Is there a gap in a qutrit chain with the moves 121 ↔ 200 and 201 ↔ 202?

Each site of an infinite chain has the states |0⟩, |1⟩, |2⟩, and H = Σhᵢ, where hᵢ acts on 3 consecutive sites as P₁ + P₂ + P₃, with orthogonal projectors on
P₁: |121⟩ − 2|200⟩
P₂: |201⟩ − |202⟩
P₃: the span of |010⟩, |021⟩
Bound Δ, the infimum of the positive spectrum over all finite defects and domain walls between zero-energy states.

All bounds are rounded outwards (lower ones down, upper ones up). The percentage width comes from the printed bounds.

Up to period 3, the repeating patterns on which no term acts are 0, 1, 2, 011 and 122.

Upper bounds. H maps a finite defect in such patterns only to other shapes and positions of it, and any positive level among these is at least Δ. A search of thousands of defects for low levels gave these examples:
- …111 211 000… and …111 2001 000… form a closed class, which stays in place. On it 5H = [[1,−2], [−2,9]]. Here the lowest level is (5 − 2√5)/5 ≤ 0.1056.
- …111 22 000…, …111 2121 000… and …111 20021 000… form a closed class, which stays in place. On it 5H = [[4,−2,0], [−2,2,−2], [0,−2,9]]. Here the lowest level is (5 − √21)/5 ≤ 0.08349.
- …222 01 000…, …222 02 000…, …222 0121 000… and …222 0221 000… form a closed class, which stays in place. On it 10H = [[15,−5,0,0], [−5,13,−4,0], [0,−4,7,−5], [0,0,−5,5]]. Here the lowest level is at most 0.0267511, a root of 20x⁴ − 80x³ + 100x² − 40x + 1.

On 4 sites, h₁+h₂ splits the strings on which it acts into connected classes:
0010 (and 9 more with this spectrum): 1
0121 0200 (and 9 more with this spectrum): [[1,−2], [−2,4]]/5, eigenvalues 0, 1
2010 2020 (and 1 more with this spectrum): [[3,−1], [−1,1]]/2, characteristic polynomial 2x² − 4x + 1, eigenvalues (2 − √2)/2, (2 + √2)/2

On 5 sites, h₁+h₂+h₃ has these classes:
00010 (and 34 more with this spectrum): 1
00121 00200 (and 34 more with this spectrum): [[1,−2], [−2,4]]/5, eigenvalues 0, 1
01010 (and 1 more with this spectrum): 2
02010 02020 (and 8 more with this spectrum): [[3,−1], [−1,1]]/2, characteristic polynomial 2x² − 4x + 1, eigenvalues (2 − √2)/2, (2 + √2)/2
02121 02200: [[6,−2], [−2,4]]/5, characteristic polynomial 5x² − 10x + 4, eigenvalues (5 − √5)/5, (5 + √5)/5
12110 20010: [[1,−2], [−2,9]]/5, characteristic polynomial 5x² − 10x + 1, eigenvalues (5 − 2√5)/5, (5 + 2√5)/5
12121 12200 20021: [[2,−2,−2], [−2,4,0], [−2,0,9]]/5, characteristic polynomial (x − 1)(25x² − 50x + 4), eigenvalues (5 − √21)/5, 1, (5 + √21)/5
20100 20121 20200 20221: [[15,0,−5,0], [0,7,−4,−5], [−5,−4,13,0], [0,−5,0,5]]/10, characteristic polynomial 20x⁴ − 80x³ + 100x² − 40x + 1, eigenvalues 0.0268, 0.770, 1.23, 1.97
20101 20102 20201 20202: [[3,0,−1,0], [0,3,0,−1], [−1,0,2,−1], [0,−1,−1,2]]/2, characteristic polynomial (x − 1)(x − 2)(2x² − 4x + 1), eigenvalues (2 − √2)/2, 1, (2 + √2)/2, 2

Lower bounds. Let εₘ be the least nonzero level of m consecutive terms with open ends. Terms more than 2 apart commute, so their products are ≥ 0, and ‖h‖ ≤ 1. Squaring the block and adding its translates, as Knabe did, then gives Δ ≥ (mεₘ − 2²)/(m − 2), which no length below makes positive. More flexibly, a semidefinite program makes Σᵢⱼhᵢhⱼ/(m − |i − j|) − γΣhᵢ/m + Y⊗1 − 1⊗Y ≥ 0 on the block, where Y acts on the excited states of m − 1 terms, within each class of strings that they connect. Over all translates Y cancels and only distant products are missing, so H² ≥ γH and Δ ≥ γ.
m | largest matrix | εₘ ≥ | in the class of | unknowns in Y | γ | seconds
3 | 4 | 0.0267 | 20100 | 26 | fails (≈ −0.39) | 0.07
4 | 4 | 0.0267 | 020100 | 131 | fails (≈ −0.39) | 0.2
5 | 8 | 0.0267 | 0020100 | 553 | 0.0267509 | 4

What mattered at m = 5. Each version of that inequality is limited by a worst block state (uncertified), whose products at distance 0, 1, … add up to about the best γ, in units of its energy. With Y = 0 it has 16, 20, 30, 20, 14% of its energy on successive terms (averaged over degenerate states), whereas Y forces equal shares.
version | % of its energy in the leading parts of h | products by distance | γ
Y = 0 | P₁: 52, P₃: 48 | 1.000, ≈0, −1.528, ≈0, ≈0 | none
no products beyond distance 2 | P₁: 50, P₃: 35, P₂: 15 | 1.000, −0.042, −1.139 | none
full | P₂: 50, P₁: 25, P₃: 25 | 1.0000, −0.4866, −0.4866, ≈0, ≈0 | 0.0267509

So 0.0267509 ≤ Δ ≤ 0.0267511, a width of under 0.001% of the upper bound.